Exactly solvable pieces for the spin-5/2 Heisenberg model on a 1/6-depleted square lattice, J = (1, 1, 1)

Spins 5/2 sit on an infinite square lattice with 1/6 of its sites removed. Its 2D cell has five sites (A1, A2, B1, B2, C), and B1(1,0) is B1 shifted by (1,0) cells. Each cell's eight bonds form three symmetry classes:
class 1, J₁ = 1: A1–B1, A1–B1(1,0), A2–B2, A2–B2(−1,0) (making chains)
class 2, J₂ = 1: A1–B2, A2–B1 (making dimers)
class 3, J₃ = 1: A1–C(0,−1), A2–C (making three-site paths)
H = Σ J Sᵢ·Sⱼ counts each bond once, with ħ = 1. Bound the ground-state energy per site, e.

Decimal bounds are rounded outwards (lower ones down, upper ones up). Gaps and percentages come from the printed numbers.

Let cₖ be the mean of ⟨S·S⟩ over class k. The classes have 4/5, 2/5 and 2/5 bonds per site, so e = (4/5)c₁ + (2/5)c₂ + (2/5)c₃. An operator inequality on a small piece, averaged over its symmetry copies, constrains c₁, c₂ and c₃ in any state. Minimizing e under such constraints gives a lower bound. A piece's sites are numbered as listed, and a sum of spins shares its letter with its quantum number.

Single bonds allow −35/4 ≤ c₁, c₂, c₃ ≤ 25/4, so e ≥ −14, with the optimum c = (−35/4, −35/4, −35/4).

Stars.
(a) On the four-arm star {A1, B1, B2, B1(1,0), C(0,−1)}, K = S₂+S₃+S₄+S₅ and T = S₁+K give S₁·K = (1/2)T(T+1) − (1/2)K(K+1) − 35/8, with minimum −55/2 at (K, T) = (10, 15/2) (next −25 at (9, 13/2), then −45/2 at (8, 11/2)). Its bonds 1–2, 1–4 (class 1), 1–3 (class 2) and 1–5 (class 3) give 2c₁ + c₂ + c₃ ≥ −55/2, which the last optimum's −35 violates.
By (a), e = (2/5)(2c₁ + c₂ + c₃) ≥ −11, now at c = (−25/4, −15/2, −15/2).

Complete multipartite pieces.
(b) On the square {A1, A2, B1, B2} (opposite corners first), K = S₁+S₂, L = S₃+S₄ and T = K+L give K·L = (1/2)T(T+1) − (1/2)L(L+1) − (1/2)K(K+1), with minimum −30 at (K, L, T) = (5, 5, 0) (next −29 at (5, 5, 1)). Its bonds 1–3, 2–4 (class 1) and 1–4, 2–3 (class 2) give 2c₁ + 2c₂ ≥ −30, which the last optimum's −55/2 satisfies.
They gain nothing, as c = (−25/4, −15/2, −15/2) still satisfies the one inequality kept for these pieces.

Trial states give upper bounds.
Put B1, B2 and C down and A1 and A2 up in every cell. Then 4 of 4, 2 of 2 and 2 of 2 bonds are antiparallel, so c = (−25/4, −25/4, −25/4) and e ≤ −10.
On each antiparallel bond, with i up and j down, now apply exp(−2iθ SˣᵢSʸⱼ), and write s = sin θ, u = cos θ. These gates commute, and a partner of spin S shortens a site's mean spin by u^(2S). Summing 2S over a site's partners gives m = 20 (A1, A2), 15 (B1, B2) and 10 (C). With g = uᵐ⁻¹, a gated bond's ⟨S·S⟩ is multiplied by gᵢgⱼ + s(gᵢ + gⱼ):
  c₁ = −(25/4)u³³ − (25/4)su¹⁴ − (25/4)su¹⁹
  c₂ = −(25/4)u³³ − (25/4)su¹⁴ − (25/4)su¹⁹
  c₃ = −(25/4)u²⁸ − (25/4)su⁹ − (25/4)su¹⁹
At s = 0.06, c ≈ (−6.61695, −6.61695, −6.67360) and e ≤ −10.6097.

Each row keeps the pieces above it, except in the last column. Gaps run from the exact fractions above to the −10.6097 of the gated state, relative to its magnitude.
pieces added | inequalities kept for these pieces (the strongest for each left side) | e ≥ | gap | e ≥ from these and single bonds
single bonds | 6 | −14.0000 | 32% | −14.0000
stars | 9 | −11.0000 | 3.7% | −11.0000
complete multipartite pieces | 1 | −11.0000 | 3.7% | −13.0000
The last column also rests on:
  for complete multipartite pieces, e = (2/5)c₁ + (2/5)c₃ + (1/5)(2c₁ + 2c₂) ≥ −7/2 − 7/2 − 6 = −13
Of the inequalities kept in all rows together, eight aren't printed above, as no bound in the table needs them.

So −11.0000 ≤ e ≤ −10.6097. With e ≤ −10.6097, the inequalities above force c₁ ≤ −4.512; c₂ ≤ −0.274; c₃ ≤ −2.774.

Varying J₃ alone also uses:
  2c₃ ≥ −15, from equal weights on the two-arm star {C, A2, A1(0,1)}
  2c₁ + c₂ ≥ −85/4, from equal weights on the three-arm star {A1, B1, B2, B1(1,0)}
The bound is then a broken line:
J₃ | optimal c | e ≥
0 to 1 | (−25/4, −35/4, −25/4) | −17/2 − (5/2)J₃
1 to 2 | (−25/4, −15/2, −15/2) | −8 − 3J₃